The spin of six strongly repelling electrons on a seven-site cluster with 11 bonds

The seven sites have one orbital each, and the 11 bonds are 1–2–3–4–5–6, 1–6, 2–6, 3–5, 3–7, 4–7 and 5–7. The Hamiltonian is H = −t Σ hᵢⱼ + U Σ nᵢ↑nᵢ↓, where hᵢⱼ = Σσ (c†ᵢσ cⱼσ + h.c.) hops along a bond. Here t = 1, so energies are in units of t.

This finite Hubbard model holds six electrons, and E(S) is its lowest energy with total spin S. Which spin does the ground state have at large U, and from which U on can that be proved?

Each U that suffices for the proof is rounded up, as are bounds marked ≤. Ratios come from the printed numbers.

The one-electron levels are −3.31364, −1.83604, 0, 0.66364, 1, 1.48604 and 2. The fully polarized state fills the lowest six, for an energy of −2.0000 at any U. There is one hole, and the product of the matrix elements −t is negative around the loop through sites 1, 2 and 6, so Nagaoka's sign condition fails. Let T be the hopping, P project on states with no doubly occupied site, and Q = 1 − P. At U = ∞ only PTP is left.

S | multiplets in P | in Q | lowest of T | lowest of PTP
0 | 35 | 455 | −10.2994 | −2.71684
1 | 63 | 525 | −9.6357 | −2.66687
2 | 35 | 105 | −6.7997 | −2.46819
3 | 7 | 0 | −2.0000 | −2.00000

The singlet wins at U = ∞, and since that state feels no repulsion, its energy E* ≈ −2.71684 is an upper bound at every U. For another spin, let γ be the height of PTP above E*, and κ the depth of T below E*, so that Q(H − E*)Q ≥ U − κ. With B = QTP, the Schur complement shows that this spin lies above E* once U > κ + ‖B(PTP − E*)⁻¹B†‖, and more crudely once U > κ + ‖B‖²/γ. For S = 1 the crude value is about 6.9189 + 20.32/0.04997. Keeping all of QHQ gives the exact U at which the spin passes E*. Each value is rounded up and verified (0.2 s in all), and covers every larger U. S = 3 has no states in Q, and stays above E*.

S | κ | γ | ‖B‖² | U that suffices: crude | with the resolvent | with all of QHQ
1 | 6.9189 | 0.04997 | 20.32 | 414 | 368 | 360
2 | 4.0829 | 0.24865 | 13.82 | 59.7 | 53.2 | 48.1

So the ground state is a singlet for every U ≥ 360. The crude test asks for 1.15 times that, and the resolvent for 1.02 times. The singlet's own energy is lower at finite U, and an upper bound found at one U holds for all smaller U. Using it in place of E* extends the proof a step at a time.

from U | E(0) ≤ | first other spin to reach it | proved down to U
360 | −2.7724 | 1 | 171
171 | −2.8339 | 1 | 108
108 | −2.9020 | 1 | 76.4
76.4 | −2.9782 | 1 | 57.7
57.7 | −3.0623 | 1 | 45.4
45.4 | −3.1548 | 1 | 36.7
36.7 | −3.2569 | 1 | 30.3
30.3 | −3.3684 | 1 | 25.4

Together these prove S = 0 for all U ≥ 25.4, where we stop. Uncertified values of E(S) − E*, for the spins that depend on U, are:

U | S = 0 | S = 1 | S = 2
10 | −1.825 | −1.662 | −0.897
20 | −0.973 | −0.833 | −0.350
50 | −0.398 | −0.309 | 0.010
100 | −0.200 | −0.130 | 0.132
200 | −0.100 | −0.040 | 0.192
500 | −0.040 | 0.014 | 0.227
1000 | −0.020 | 0.032 | 0.238

Other electron numbers N < 7 go the same way.

N | E* | other S | κ | γ | ‖B‖² | U with the resolvent | with all of QHQ
2 | −5.5310 (S = 0) | 1 | −0.3813 | 0.3813 | 0.00 | 0 | 0
3 | −6.3463 (S = 1/2) | 3/2 | −1.1966 | 1.1966 | 0.00 | 0 | 0
4 | −6.2660 (S = 0) | 1 | 2.1973 | 0.6350 | 15.07 | 23.1 | 17.4
4 | the same | 2 | −1.7800 | 1.7800 | 0.00 | 0 | 0
5 | −4.7946 (S = 1/2) | 3/2 | 3.0051 | 0.1773 | 14.87 | 77.8 | 71.8
5 | the same | 5/2 | −1.3086 | 1.3086 | 0.00 | 0 | 0